Classical spins with compass terms on the bcc lattice, with J₁, K₂ and J₃

The infinite bcc lattice consists of the integer points (x, y, z) with all three coordinates even or all odd, with metric R² = x² + y² + z². Each site has a classical unit vector S in three dimensions, and each pair of class 1 has the energy J₁ S·S′, each pair of class 2 has the energy K₂(n·S)(n·S′) and each pair of class 3 has the energy J₃ S·S′. For the separation (x, y, z) from S to S′, n is the shortest integer vector along it.

class | R² | example | pairs per site
1 | 3 | (0,0,0) to (1,1,1) | 4
2 | 4 | (0,0,0) to (2,0,0) | 3
3 | 8 | (0,0,0) to (2,2,0) | 6

Bound the ground-state energy per site, E₀, for (J₁, K₂, J₃) = (−2, −1, 1), (5, 1, 2), (−3, 2, 1) and (−3, 3, 1).

Decimal bounds are rounded outwards (lower ones down, upper ones up). Gaps come from the printed bounds.

The Luttinger–Tisza method relaxes |S| = 1 on every site to ⟨|S|²⟩ = 1 on average. The energy is then a quadratic form in Fourier modes, so E₀ ≥ min λ(k), where λ is the lowest eigenvalue of Λ = ½ Σ M e^(ik·r), summed over the separations r, with M the matrix of a bond S·MS′. Here k·r = ux + vy + wz. The nonzero upper entries are
Λ(x,x) = 4J₁ cos u cos v cos w + K₂ cos 2u + 2J₃(cos 2u cos 2v + cos 2u cos 2w + cos 2v cos 2w)
Λ(y,y) = 4J₁ cos u cos v cos w + K₂ cos 2v + 2J₃(cos 2u cos 2v + cos 2u cos 2w + cos 2v cos 2w)
Λ(z,z) = 4J₁ cos u cos v cos w + K₂ cos 2w + 2J₃(cos 2u cos 2v + cos 2u cos 2w + cos 2v cos 2w)

Symmetric points of the zone, with some exact eigenvalues, are:
k₁ = (0°, 0°, 0°): 4J₁ + K₂ + 6J₃ (×3)
k₂ = (180°, 0°, 0°): K₂ + 6J₃ − 4J₁ (×3)
k₃ = (90°, 90°, 0°): −K₂ − 2J₃ (×2), K₂ − 2J₃
k₄ = (90°, 90°, 90°): 6J₃ − K₂ (×3)

For (−2, −1, 1), the largest singular value of M is 2 in class 1, 1 in class 2 and 1 in class 3, so term by term E₀ ≥ −4·2 − 3·1 − 6·1 = −17.
In floating point, λ = −3, 13, −3, 7 at the symmetric points. The least found is −5, at k = (45°, 45°, 0°). A grid of N steps along each reciprocal period misses at most B(2π/N)²/8, where B sums bounds on Λ's second derivatives in those phases. With B = 39, the grids N = 8, 64, 512 (refined only where needed, in interval arithmetic) each have the least λ = −5, and so prove E₀ ≥ −8.1, −5.047, −5.0008, in 6 s.
Collinear spins with periods (1,1,1), (1,−1,1), (4,0,−4), pointing along [0,1,0] at (0,0,0), (2,0,0); [0,−1,0] at (0,0,2), (4,0,0), have energies per site, coupling by coupling, of (−4, −1, 0) and E = −5. So −5.0008 ≤ E₀ ≤ −5. Relative to the size of the upper bound, the gaps were 240% (terms) and 0.016% (Luttinger–Tisza, all from the grid and rounding).

For (5, 1, 2), the largest singular value of M is 5 in class 1, 1 in class 2 and 2 in class 3, so term by term E₀ ≥ −4·5 − 3·1 − 6·2 = −35.
Here λ = 33, −7, −5, 11 at the symmetric points. The least found is −95/9, at k = (123.7°, 0°, 0°). With B = 81, the grids N = 8, 64, 8192 have the least λ = −10.1421, −95/9, −95/9, and so prove E₀ ≥ −16.4, −10.654, −10.5556, in 3 s. The eigenvector there is linearly polarized.
Coplanar spins, optimized in the 7-site cell with periods (0,2,0), (1,1,3), (4,0,−2) (directions not listed), have energies (−11.2102, 0.1659, 1.0418) and E ≤ −10.0025. Coplanar spins at azimuth k·r on the site at r, with k = (138.6°, 41.4°, 0°), all at polar angle 90° (as whenever none is given), turning right-handedly about (0,0,1) and averaged over a common phase, have energies (−11.253332, 0.125333, 1.065500) and E ≤ −10.0624. So −10.5556 ≤ E₀ ≤ −10.0624. The gaps were 248% (terms) and 4.9% (Luttinger–Tisza).

For (−3, 2, 1), the largest singular value of M is 3 in class 1, 2 in class 2 and 1 in class 3, so term by term E₀ ≥ −4·3 − 3·2 − 6·1 = −24.
Here λ = −4, 20, −4, 4 at the symmetric points. The least found is −7, at k = (60°, 0°, 0°). With B = 48, the grids N = 8, 64, 8192 have the least λ = −6.6569, −6.9953, −7.0000, and so prove E₀ ≥ −10.4, −7.054, −7.0001, in 1 s. The eigenvector there is linearly polarized.
Coplanar spins with periods (1,1,1), (1,−1,1), (4,0,−4), pointing along [0,0,−1] at (0,0,0); [1,0,0] at (2,0,0); [−1,0,0] at (0,0,2); [0,0,1] at (4,0,0), have energies (−6, 0, 0) and E = −6. So −7.0001 ≤ E₀ ≤ −6. The gaps were 300% (terms) and 17% (Luttinger–Tisza).

For (−3, 3, 1), the largest singular value of M is 3 in class 1, 3 in class 2 and 1 in class 3, so term by term E₀ ≥ −4·3 − 3·3 − 6·1 = −27.
Here λ = −3, 21, −5, 3 at the symmetric points. The least found is −53/7, at k = (64.6°, 0°, 0°). With B = 51, the grids N = 8, 64, 8192 have the least λ = −7.3640, −7.5688, −7.5714, and so prove E₀ ≥ −11.3, −7.631, −7.5715, in 1 s. The eigenvector there is linearly polarized.
Coplanar spins, optimized in the 7-site cell with periods (1,1,1), (1,−1,1), (−7,1,7) (directions not listed), have energies (−4.66487, −0.66756, −0.79105) and E ≤ −6.1234. Coplanar spins with k = (52.2°, 52.2°, 0°), turning right-handedly about (0,0,1) and averaged over a common phase, have energies (−4.507861, −0.746070, −0.871066) and E ≤ −6.1249. So −7.5715 ≤ E₀ ≤ −6.1249. The gaps were 341% (terms) and 24% (Luttinger–Tisza).